Confining the equilibrium size of ¹A₁ in two electrons on three charges 1/2 (isosceles triangle with apex angle 75°)

Two electrons move in the continuum around fixed point charges: X(1) and X(3) are each a distance R from X(2), at an angle of 75°. In atomic units Ĥ = h₁ + h₂ + 1/r₁₂ + C/R, with h = −∇²/2 − (1/2)/r_X(1) − (1/2)/r_X(2) − (1/2)/r_X(3). Here C/R is the centres' exact repulsion, so C is 2·(1/4)/1 + (1/4)/1.218 ≈ 0.705. The point group is C2v, with X(1) at (0, 0.61, −0.26)R, X(2) at (0, 0, 0.53)R and X(3) at (0, −0.61, −0.26)R. E(R) is the lowest level in ¹A₁ (totally symmetric). Where is its minimum, with the shape held fixed?

Bounds are rounded outwards (lower ones down, upper ones up), C is rounded down in the bound for small R, and each chord's constant term comes from its rounded slope. Gaps and percentages come from the printed numbers, and the gaps are rounded up.

At each size, h is replaced by certified lower bounds on its levels, and 1/r₁₂ by the smaller (Q r₁₂ Q)⁻¹ on a set Q of orbital pairs. That is Bazley's lower bound on E, and it also gives a ρ below the next level. A normalized ψ of K correlated Gaussians gives the upper bound λ, with residual r = (Ĥ − λ)ψ. For a shift c that makes Ĥ + c positive, (Ĥ − E)(Ĥ − ρ)/(Ĥ + c) ≥ 0. This weighted form of Temple's inequality puts E within the gap μ(ρ + c)/(ρ − λ) of λ, for a certified μ ≥ ⟨r|(Ĥ + c)⁻¹|r⟩, rounded up far enough to cover the rounding of λ. An uncertified scan with a small basis locates the well and guides the choice of sizes. At R = 1.79, where ρ = −0.308 and c = 1.656:

K | λ | weighted gap
8 | −0.4597 | 0.00443·1.348/0.1517 ≤ 0.0394
16 | −0.46132 | 0.000884·1.348/0.15332 ≤ 0.00778
32 | −0.46164 | 0.000150·1.348/0.15364 ≤ 0.00132
64 | −0.461702 | 1.56×10⁻⁵·1.348/0.153702 ≤ 0.000137
128 | −0.4617073 | 1.88×10⁻⁶·1.348/0.1537073 ≤ 0.0000165
256 | −0.46170794 | 2.41×10⁻⁷·1.348/0.15370794 ≤ 0.00000212

The well's lowest upper bound is U = −0.46170794, at R = 1.79. Other sizes, each with its own c, can do with fewer Gaussians where they lie well above that:

R | Bazley | ρ | K | λ | weighted gap | best lower bound L | seconds
0.9 | −0.3445 | −0.126 | 8 | −0.3290 | 0.00544·1.961/0.2030 ≤ 0.0526 | −0.3445 | 11
1.47 | −0.4648 | −0.285 | 64 | −0.453297 | 1.36×10⁻⁵·1.506/0.168297 ≤ 0.000122 | −0.453419 | 12
1.7 | −0.4715 | −0.305 | 128 | −0.4611556 | 1.81×10⁻⁶·1.391/0.1561556 ≤ 0.0000162 | −0.4611718 | 20
1.767 | −0.4716 | −0.308 | 256 | −0.46166927 | 2.15×10⁻⁷·1.363/0.15366927 ≤ 0.00000191 | −0.46167118 | 62
1.784 | −0.4717 | −0.308 | 256 | −0.46170414 | 2.42×10⁻⁷·1.347/0.15370414 ≤ 0.00000213 | −0.46170627 | 74
1.79 | −0.4715 | −0.308 | 256 | −0.46170794 | 2.41×10⁻⁷·1.348/0.15370794 ≤ 0.00000212 | −0.46171006 | 63
1.801 | −0.4712 | −0.309 | 256 | −0.46170373 | 2.38×10⁻⁷·1.33/0.15270373 ≤ 0.00000208 | −0.46170581 | 50
1.82 | −0.4712 | −0.310 | 256 | −0.46166339 | 2.29×10⁻⁷·1.333/0.15166339 ≤ 0.00000202 | −0.46166541 | 74
1.9 | −0.4702 | −0.313 | 128 | −0.4610748 | 1.92×10⁻⁶·1.306/0.1480748 ≤ 0.0000170 | −0.4610918 | 29
2.2 | −0.4629 | −0.318 | 64 | −0.454527 | 1.84×10⁻⁵·1.192/0.136527 ≤ 0.000161 | −0.454688 | 18
3.7 | −0.3997 | −0.295 | 8 | −0.3941 | 0.00551·0.755/0.0991 ≤ 0.0420 | −0.3997 | 13
8 | −0.3022 | −0.270 | 8 | −0.2988 | 0.00496·0.602/0.0288 ≤ 0.1037 | −0.3022 | 12
17 | −0.2683 | −0.264 | 8 | −0.26740 | 0.000197·0.635/0.00340 ≤ 0.03680 | −0.2683 | 23

Scaling lengths by R turns R²Ĥ into a kinetic energy plus R times a fixed potential, so R²E is concave and lies above its chords. Between sizes a and b, R²(E − U) is therefore at least its own chord less |U|(R − a)(b − R). Give each size with L > U the reach w = R√((L − U)/|U|), rounded down. By Cauchy–Schwarz, E stays above U between two sizes whose reaches add up to more than the step between them:

R | L − U | w | w + next w, against the step
0.9 | 0.11720794 | 0.453 | 0.649 > 0.57
1.47 | 0.00828894 | 0.196 | 0.2539 > 0.23
1.7 | 0.00053614 | 0.0579 | 0.0736 > 0.067
1.767 | 0.00003676 | 0.0157 | 0.01909 > 0.017
1.784 | 0.00000167 | 0.00339 | —
1.79 | −0.00000212 | no reach | —
1.801 | 0.00000213 | 0.00386 | 0.02126 > 0.019
1.82 | 0.00004253 | 0.0174 | 0.0868 > 0.08
1.9 | 0.00061614 | 0.0694 | 0.3404 > 0.3
2.2 | 0.00701994 | 0.271 | 1.621 > 1.5
3.7 | 0.06200794 | 1.35 | 6.05 > 4.3
8 | 0.15950794 | 4.7 | 15.7 > 9
17 | 0.19340794 | 11 | —

For small R, uniting the centres and dropping the electrons' repulsion (1s², charge 3/2) gives E ≥ −2.25 + 0.7053/R, which is at least 0.10 up to R = 0.3. Its reach there is 0.33, and 0.783 > 0.6 joins it to R = 0.9. For large R, the lowest level of h is above −0.1845 at R = 17 and never falls on stretching (Lieb and Simon), so from there on E ≥ −0.3690 > U. Over all R, then, E is lowest between R = 1.784 and 1.801 (±0.47%). The chords there, rounded down to R²E ≥ 1.47800502 − 1.65216214R and 1.48621303 − 1.65674762R, keep E above −0.4617102 and −0.4617126, so that minimum is in [−0.4617126, −0.46170794]. The minimum is between 0.21170794 and 0.2117126 below separated centres with one 1s electron on a charge 1/2 and one 1s electron on another charge 1/2 (−1/8 − 1/8 = −0.25), a depth known to ±0.0011%. Other ways of breaking up, or of changing shape, may lie lower. Bazley's bounds alone first exceed U at R = 0.9 and 3.7, going outwards.